Is there a gap in a qutrit chain with the move 00 ↔ 12?

Each site of an infinite chain has the states |0⟩, |1⟩, |2⟩, and H = Σhᵢ, where hᵢ acts on 2 consecutive sites as P₁ + (1/2)P₂, with orthogonal projectors on
P₁: |00⟩ − |12⟩
P₂: the span of |11⟩, |20⟩
Bound Δ, the infimum of the positive spectrum over all finite defects and domain walls between zero-energy states.

All bounds are rounded outwards (lower ones down, upper ones up). The percentage width comes from the printed bounds, as does the percentage after “at least”, which is rounded down.

The moves conserve the count N(1) − N(2). Up to period 3, the repeating patterns on which no term acts are 2, 01 and 021.

Upper bounds. H maps a finite defect in such patterns only to other shapes and positions of it, and any positive level among these is at least Δ. A search of thousands of defects for low levels gave these examples:
- …222 011 222… and …222 0100 222… form a closed class, which stays in place. On it 2H = [[3,−1], [−1,2]]. Here the lowest level is (5 − √5)/4 ≤ 0.6910.
- …222 1 222… and …222 00 222… form a closed class, which stays in place. On it 2H = [[1,−1], [−1,2]]. Here the lowest level is (3 − √5)/4 ≤ 0.1910.
- …0101 222…, …1010 00 222… and …0101 120 222… form a closed class, which stays in place. On it 2H = [[1,−1,0], [−1,2,−1], [0,−1,3]]. Here the lowest level is (2 − √3)/2 ≤ 0.133975.

On 3 sites, h₁+h₂ splits the strings on which it acts into connected classes:
000 012 120: [[2,−1,−1], [−1,1,0], [−1,0,2]]/2, characteristic polynomial 8x³ − 20x² + 12x − 1, eigenvalues 0.0990, 0.777, 1.62
001 121 (and 1 more with this spectrum): [[1,−1], [−1,1]]/2, eigenvalues 0, 1
011 (and 6 more with this spectrum): 1/2
100 112 (and 1 more with this spectrum): [[1,−1], [−1,2]]/2, characteristic polynomial 4x² − 6x + 1, eigenvalues (3 − √5)/4, (3 + √5)/4
111: 1

A short certificate, checked exactly, is M = 0.216{h₁,h₂} + 0.472{h₂,h₃} + 0.312{h₃,h₄} + 0.51{h₁,h₃} + 0.49{h₂,h₄} + {h₁,h₄} + ΣᵢΣ_P aᵢ(P) g(P) Pᵢ ≥ 0, where h = Σg(P) P:
projector | g | a₁, a₂, a₃, a₄ | g − Σa
P₁ | 1 | 0.089, 0.314, 0.38, 0.148 | 0.069
P₂ | 1/2 | 0.038, 0.227, 0.165, 0.001 | 0.069
The anticommutators have total weight 1 at each distance up to 3, as in H², and farther terms commute and have products ≥ 0. So the translates of M add up to at most H² − 0.069H, and Δ ≥ 0.069.

Lower bounds. Let εₘ be the least nonzero level of m consecutive terms with open ends. Terms more than 1 apart commute, so their products are ≥ 0, and ‖h‖ ≤ 1. Squaring the block and adding its translates, as Knabe did, then gives Δ ≥ (mεₘ − 1)/(m − 1), which no length below makes positive. Gosset and Mozgunov's weights j(m + 1 − j) on the terms give (ε₇ − 1/12) at m = 7. More flexibly, a semidefinite program makes Σᵢⱼhᵢhⱼ/(m − |i − j|) − γΣhᵢ/m + Y⊗1 − 1⊗Y ≥ 0 on the block, where Y acts on the excited states of m − 1 terms, within each class of strings that they connect. Over all translates Y cancels and only distant products are missing, so H² ≥ γH and Δ ≥ γ.
m | largest matrix | εₘ ≥ | in the class of | Gosset–Mozgunov | unknowns in Y | γ | seconds
2 | 3 | 0.0990 | 000 | none | 3 | fails (≈ −0.47) | 0.03
3 | 5 | 0.0990 | 0001 | none | 22 | 0.133974 | 0.2
4 | 8 | 0.0990 | 00010 | none | – | not run | 0.07
5 | 13 | 0.0990 | 000101 | none | – | not run | 0.2
6 | 21 | 0.0990 | 0001010 | none | – | not run | 0.4
7 | 34 | 0.0990 | 00010101 | 0.0156 | – | not run | 1

What mattered at m = 3. Each version of that inequality is limited by a worst block state (uncertified), whose products at distance 0, 1, … add up to about the best γ, in units of its energy. With Y = 0 it has 41, 59, ≈0% of its energy on successive terms (averaged over degenerate states), whereas Y forces equal shares.
version | % of its energy in the leading parts of h | products by distance | γ
Y = 0 | P₁: 56, P₂: 44 | 0.782, −1.011, ≈0 | none
no products beyond distance 1 | P₂: 55, P₁: 45 | 0.727, −0.812 | none
full | P₁: 67, P₂: 33 | 0.833, −0.866, 0.167 | 0.133974

So 0.133974 ≤ Δ ≤ 0.133975, a width of under 0.001% of the upper bound. The level ε₇ ≤ 0.0991, with 35, 65, ≈0, ≈0, ≈0, ≈0, ≈0% of its energy on successive terms (averaged over its degenerate states), lies at least 26% below Δ: the ends put it inside the bulk gap.